Seven quantum particles joined as a network of 9 bonds: bounds from springs

Seven distinguishable particles of mass 1 move in the two-dimensional continuum at zero total momentum. They are bonded along 12, 16, 23, 34, 35, 36, 37, 45, 56, and H = Σpᵢ²/2mᵢ + Σ_bonds v(r), with ħ = 1. Bound the ground-state energy E for v = −1/√r and v = r⁴.

Bounds are rounded outwards (lower ones down, upper ones up), and the constants in their formulas in the safe direction. Percentages come from the printed numbers.

If the kinetic energy is at least Σap², with each p conjugate to its bond, then E is at least the sum of the lowest levels e(a) of ap² + v. The naive split divides each particle's 1/2m equally among its bonds. Any springs kr²/2 on the bonds give a split that wastes nothing: if their ground state has ⟨r²⟩ = D on a bond, then a = kD²/2 and p = Σₗ⟨rₗ·r⟩pₗ/⟨r²⟩ (optimized Hall–Post). In the tables D, a and e are rounded down in turn, and sums count each bond of a row. For k = 1 the normal modes' z = ω² solve z⁶ − 18z⁵ + 125z⁴ − 426z³ + 746z² − 632z + 203 = 0, and are 0.889, 1.19, 2.31, 3.09, 4.38, 6.14, so Σω = ΣD ≈ 9.882.
bonds | naive a | D | a
12 | 1/4 + 1/4 = 1/2 | 1.19202 | 0.71045
16 | 1/4 + 1/6 = 5/12 | 1.15844 | 0.67099
23 | 1/4 + 1/10 = 7/20 | 1.11435 | 0.62088
34 | 1/10 + 1/4 = 7/20 | 1.05720 | 0.55883
35 | 1/10 + 1/6 = 4/15 | 0.94871 | 0.45002
36 | 1/10 + 1/6 = 4/15 | 0.97239 | 0.47277
37 | 1/10 + 1/2 = 3/5 | 1.28736 | 0.82864
45 | 1/4 + 1/6 = 5/12 | 1.10047 | 0.60551
56 | 1/6 + 1/6 = 1/3 | 1.05116 | 0.55246

For v = −1/√r, scaling gives e(a) ≥ −0.645655/a^(1/3). The best springs obey k ∝ 1/D^(5/4), solved by iteration (0.06 s) and rounded.
bond | naive e | e at k = 1 | tuned k | D | a | e
12 | −0.8135 | −0.7236 | 0.6 | 1.5019 | 0.6767 | −0.7355
16 | −0.8645 | −0.7375 | 0.65 | 1.4109 | 0.6469 | −0.7466
23 | −0.9162 | −0.7569 | 0.7 | 1.3328 | 0.6217 | −0.7565
34 | −0.9162 | −0.7839 | 0.83 | 1.1639 | 0.5621 | −0.7824
35 | −1.0032 | −0.8426 | 1 | 1.0002 | 0.5002 | −0.8134
36 | −1.0032 | −0.8289 | 0.95 | 1.0448 | 0.5185 | −0.8037
37 | −0.7656 | −0.6875 | 0.47 | 1.8327 | 0.7893 | −0.6987
45 | −0.8645 | −0.7632 | 0.78 | 1.2159 | 0.5765 | −0.7758
56 | −0.9312 | −0.7869 | 0.86 | 1.1266 | 0.5457 | −0.7902
Summing over bonds gives E ≥ −8.0781 (naive), −6.9110 (k = 1) and −6.9028 (tuned k). Parabolas α + 0.157 kr²/2 that touch v lie above it, so envelope theory gives Σα + Σω ≤ −8.4142 + 8.4891 × √0.157, and E ≤ −5.0505. A Gaussian with variances sD has ⟨H⟩ ≤ 2.1223/s − 8.7440/s^(1/4), so E ≤ −6.6229 at s = 0.961. Write it as exp(−ρ²/4s). Any function of this hyperradius ρ sees at most −0.70744∇² − 15.838/√ρ in 12 dimensions, the operator that reproduces those terms, so E ≤ −6.6767.
Thus −6.9028 ≤ E ≤ −6.6767. Relative to the best upper bound, the three splits fall short by 21%, 3.5% and 3.4%, and the envelope misses by 24%. Tuning the springs closes 3% of the gap left at k = 1.

For v = r⁴, scaling gives e(a) ≥ 2.34482 a^(2/3). The best springs obey k ∝ D, solved by iteration (0.07 s) and rounded.
bond | naive e | e at k = 1 | tuned k | D | a | e
12 | 1.477 | 1.86694 | 0.95 | 1.23214 | 0.72113 | 1.88561
16 | 1.308 | 1.79716 | 0.93 | 1.20908 | 0.67977 | 1.81280
23 | 1.164 | 1.70653 | 0.9 | 1.17372 | 0.61992 | 1.70477
34 | 1.164 | 1.59085 | 0.87 | 1.13288 | 0.55828 | 1.58980
35 | 0.971 | 1.37698 | 0.8 | 1.03464 | 0.42819 | 1.33209
36 | 0.971 | 1.42301 | 0.81 | 1.05640 | 0.45197 | 1.38096
37 | 1.668 | 2.06864 | 1 | 1.29574 | 0.83947 | 2.08663
45 | 1.308 | 1.67825 | 0.9 | 1.17307 | 0.61924 | 1.70352
56 | 1.127 | 1.57873 | 0.87 | 1.13498 | 0.56035 | 1.59373
Summing over bonds gives E ≥ 11.158 (naive), 15.08709 (k = 1) and 15.08991 (tuned k). Parabolas α + 3 kr²/2 that touch v lie below it, so envelope theory gives Σα + Σω ≥ −4.049 + 9.359 × √3, and E ≥ 12.161. A Gaussian with variances sD has ⟨H⟩ ≤ 2.3399/s + 97.367 s², so E ≤ 15.324 at s = 0.229. Functions of its hyperradius see at most −0.77997∇² + 0.57957 ρ⁴ in 12 dimensions, so E ≤ 15.253.
Thus 15.08991 ≤ E ≤ 15.253. Relative to the best upper bound, the three splits fall short by 27%, 1.1% and 1.1%, and the envelope misses by 20%. Tuning the springs closes 2% of the gap left at k = 1.